Handy–Bessis bounds for the asymmetric double well 0.1x⁸ − 3x⁴ + 0.5x³ + x² + 8x

A particle on the whole line has H = ½p² + V, with V = 0.1x⁸ − 3x⁴ + 0.5x³ + x² + 8x and ħ = m = 1. V has a local minimum of −38.4 at x ≈ −2.02; a local minimum of −0.0317 at x ≈ 1.85; a local maximum of 6.60 at x ≈ 1.01. Bound the lowest level, E₀.

Bounds, including derived ones, are rounded outwards (lower ones down, upper ones up). Widths come from the printed numbers.

The lowest state has no node, so μₜ = ∫xᵗψ dx are the moments of a positive measure. For a test function h, (H − E)h = R with
  R = −0.5h″ + (0.1x⁸ − 3x⁴ + 0.5x³ + x² + 8x − E)h.
At E = E₀, ∫Rψ dx = 0. Taking h = xᵗ gives
  0.1μₜ₊₈ − 3μₜ₊₄ + 0.5μₜ₊₃ + μₜ₊₂ + 8μₜ₊₁ − Eμₜ − 0.5t(t − 1)μₜ₋₂ = 0
With μ₀ = 1, in terms of E, μ₁, μ₂, μ₃, μ₄, μ₅, μ₆ and μ₇,
  μ₈ = 10E − 80μ₁ − 10μ₂ − 5μ₃ + 30μ₄
  μ₉ = 10Eμ₁ − 80μ₂ − 10μ₃ − 5μ₄ + 30μ₅
  μ₁₀ = 10 + 10Eμ₂ − 80μ₃ − 10μ₄ − 5μ₅ + 30μ₆
  μ₁₁ = 30μ₁ + 10Eμ₃ − 80μ₄ − 10μ₅ − 5μ₆ + 30μ₇

Their Hankel matrix must be positive. For instance,
  μ₆μ₈ − μ₇² = 10Eμ₆ − 80μ₁μ₆ − 10μ₂μ₆ − 5μ₃μ₆ + 30μ₄μ₆ − μ₇² ≥ 0
Where that fails, some h has R > 0, which the integral above forbids at E₀. At E = −36,
  h = x⁴ + 8x³ + 23x² + 28x + 12.4
  h″ = 12x² + 48x + 46
  R = 0.1x¹² + 0.8x¹¹ + 2.3x¹⁰ + 2.8x⁹ − 1.76x⁸ − 23.5x⁷ − 64x⁶ − 56.5x⁵ + 99.8x⁴ + 506.2x³ + 1058.4x² + 1083.2x + 423.4
R is positive, with minimum 0.027 at x ≈ −2.02. As h > 0 too, the local energy E + R/h exceeds E, and E₀ > −36 (Barta).
At E = −29,
  h = x⁸ + 12x⁷ + 60x⁶ + 162x⁵ + 256x⁴ + 240x³ + 129.5x² + 37.89x + 5.59
  h″ = 56x⁶ + 504x⁵ + 1800x⁴ + 3240x³ + 3072x² + 1440x + 259
  R = 0.1x¹⁶ + 1.2x¹⁵ + 6x¹⁴ + 16.2x¹³ + 22.6x¹² − 11.5x¹¹ − 160.05x¹⁰ − 432.211x⁹ − 501.441x⁸ + 398x⁷ + 2995.5x⁶ + 6685.08x⁵ + 8575.675x⁴ + 6416.685x³ + 2528.21x² + 423.53x + 32.61
R is positive, with minimum 0.0093 at x ≈ −2.21. Here h changes sign at x ≈ −2.41 and −1.44. Kept only where h < 0, so that hR < 0, the test function is a trial state of energy below E, so E₀ < −29.
The table has the best bounds found as more moments are used, each with an exactly checked h. Diagonalization guides the search for E. The interval's width is relative to the first excitation energy, E₁ − E₀ ≈ 12.5.

moments up to | matrix size | E₀ | width | seconds
x⁸ | 5 | ≥ −38.5 | — | 0.02
x¹⁰ | 6 | ≥ −38.5 | — | 0.03
x¹² | 7 | ≥ −34.4 | — | 0.04
x¹⁴ | 8 | [−33.5, −23.1] | 0.83 | 0.05
x¹⁶ | 9 | [−32.9, −29.8] | 0.25 | 0.07
x²⁰ | 11 | [−31.63, −30.79] | 0.067 | 0.1
x²⁴ | 13 | [−31.33, −31.11] | 0.018 | 0.1
x²⁸ | 15 | [−31.288, −31.233] | 0.0044 | 0.2
x³² | 17 | [−31.2554, −31.240] | 0.0012 | 0.3
x⁴⁰ | 21 | [−31.25123, −31.2503] | 7.4×10⁻⁵ | 0.5

Any positive factor may multiply both the measure and the test function, which changes the recursion. With moments up to x²⁰, and factors scaled to the diagonalized state's size:

factor | E₀ | width
exp(−0.03x²) | [−31.61, −30.75] | 0.069
exp(−0.07x²) | [−31.58, −30.7] | 0.070
exp(−0.2x²) | [−31.51, −30.5] | 0.081
exp(−0.003x⁴) | [−31.60, −30.78] | 0.066
exp(−0.01x⁴) | [−31.53, −30.77] | 0.061
exp(−0.02x⁴) | [−31.45, −30.78] | 0.054

With the factor exp(−0.02x⁴),
  R = −0.5h″ + 0.08x³h′ + (0.1x⁸ − 0.0032x⁶ − 3x⁴ + 0.5x³ + 1.12x² + 8x − E)h
  0.1μₜ₊₈ − 0.0032μₜ₊₆ − 3μₜ₊₄ + 0.5μₜ₊₃ + 0.08(t + 14)μₜ₊₂ + 8μₜ₊₁ − Eμₜ − 0.5t(t − 1)μₜ₋₂ = 0
At E = −33,
  h = x⁶ + 9x⁵ + 32.2x⁴ + 58.5x³ + 57.1x² + 28.71x + 6.045
  h′ = 6x⁵ + 45x⁴ + 128.8x³ + 175.5x² + 114.2x + 28.71
  h″ = 30x⁴ + 180x³ + 386.4x² + 351x + 114.2
  R = 0.1x¹⁴ + 0.9x¹³ + 3.2168x¹² + 5.8212x¹¹ + 2.60696x¹⁰ − 23.8162x⁹ − 90.07822x⁸ − 137.811872x⁷ + 9.298656x⁶ + 576.58x⁵ + 1584.908x⁴ + 2334.7745x³ + 1927.5504x² + 820.29x + 142.385
R is positive, with minimum 0.0044 at x ≈ −2.00. Also h > 0, so E₀ > −33.
At E = −30,
  h = x⁸ + 13x⁷ + 72x⁶ + 222x⁵ + 417.7x⁴ + 493.14x³ + 358.98x² + 148.656x + 27.174
  h′ = 8x⁷ + 91x⁶ + 432x⁵ + 1110x⁴ + 1670.8x³ + 1479.42x² + 717.96x + 148.656
  h″ = 56x⁶ + 546x⁵ + 2160x⁴ + 4440x³ + 5012.4x² + 2958.84x + 717.96
  R = 0.1x¹⁶ + 1.3x¹⁵ + 7.1968x¹⁴ + 22.1584x¹³ + 38.5396x¹² + 10.1036x¹¹ − 173.17864x¹⁰ − 586.872448x⁹ − 891.331336x⁸ + 32.3943008x⁷ + 3679.0310432x⁶ + 10132.7924x⁵ + 15848.4204x⁴ + 15638.0142x³ + 9482.88288x² + 3197.652x + 456.24
R is positive, with minimum 0.0016 at x ≈ −1.76. Here h changes sign at x ≈ −2.50 and −1.35, so E₀ < −30.

moments up to | E₀ with this factor | width | seconds
x⁸ | ≥ −38.2 | — | 0.03
x¹⁰ | [−37.8, 7.0] | 3.6 | 0.05
x¹² | [−34.7, −8.5] | 2.1 | 0.05
x¹⁴ | [−32.8, −23.2] | 0.77 | 0.06
x¹⁶ | [−32.8, −30.2] | 0.21 | 0.08
x²⁰ | [−31.45, −30.78] | 0.054 | 0.1
x²⁴ | [−31.34, −31.18] | 0.013 | 0.2
x²⁸ | [−31.269, −31.232] | 0.0030 | 0.2
x³² | [−31.2554, −31.2460] | 7.5×10⁻⁴ | 0.3
x⁴⁰ | [−31.25112, −31.25062] | 4.0×10⁻⁵ | 0.5

Let E* be the lowest level for V = 0.1x⁸ − 3x⁴ + 0.25x³ + x² + 8x. With test functions exp(−0.02x⁴) h,
  R = −0.5h″ + 0.08x³h′ + (0.1x⁸ − 0.0032x⁶ − 3x⁴ + 0.25x³ + 1.12x² + 8x − E)h
  0.1μₜ₊₈ − 0.0032μₜ₊₆ − 3μₜ₊₄ + 0.25μₜ₊₃ + 0.08(t + 14)μₜ₊₂ + 8μₜ₊₁ − Eμₜ − 0.5t(t − 1)μₜ₋₂ = 0
  μ₈ = 10E − 80μ₁ − 11.2μ₂ − 2.5μ₃ + 30μ₄ + 0.032μ₆
  μ₉ = 10Eμ₁ − 80μ₂ − 12μ₃ − 2.5μ₄ + 30μ₅ + 0.032μ₇
At E = −31.5,
  h = x⁶ + 9x⁵ + 32.5x⁴ + 61x³ + 64.5x² + 37.94x + 10.21
  h′ = 6x⁵ + 45x⁴ + 130x³ + 183x² + 129x + 37.94
  h″ = 30x⁴ + 180x³ + 390x² + 366x + 129
  R = 0.1x¹⁴ + 0.9x¹³ + 3.2468x¹² + 6.0712x¹¹ + 3.346x¹⁰ − 23.1512x⁹ − 92.8354x⁸ − 153.316408x⁷ − 27.982672x⁶ + 528.765x⁵ + 1558.165x⁴ + 2395.5805x³ + 2151.7052x² + 1093.79x + 257.115
R is positive, with minimum 0.0078 at x ≈ −1.99. Also h > 0, so E* > −31.5.
At E = −20,
  h = x⁶ + 12x⁵ + 57x⁴ + 136x³ + 171.8x² + 110.64x + 29.3
  h′ = 6x⁵ + 60x⁴ + 228x³ + 408x² + 343.6x + 110.64
  h″ = 30x⁴ + 240x³ + 684x² + 816x + 343.6
  R = 0.1x¹⁴ + 1.2x¹³ + 5.6968x¹² + 13.5616x¹¹ + 13.9976x¹⁰ − 25.1212x⁹ − 164.01976x⁸ − 367.864048x⁷ − 283.41376x⁶ + 591.99x⁵ + 2372.664x⁴ + 4114.493x³ + 4011.936x² + 2039.2x + 414.2
R is positive, with minimum 0.028 at x ≈ −1.47. Here h changes sign at x ≈ −2.41 and −1.35, so E* < −20.
Moments up to x⁴⁰ put E* in [−29.39745, −29.39694], and E* − E₀ in [1.85317, 1.85418].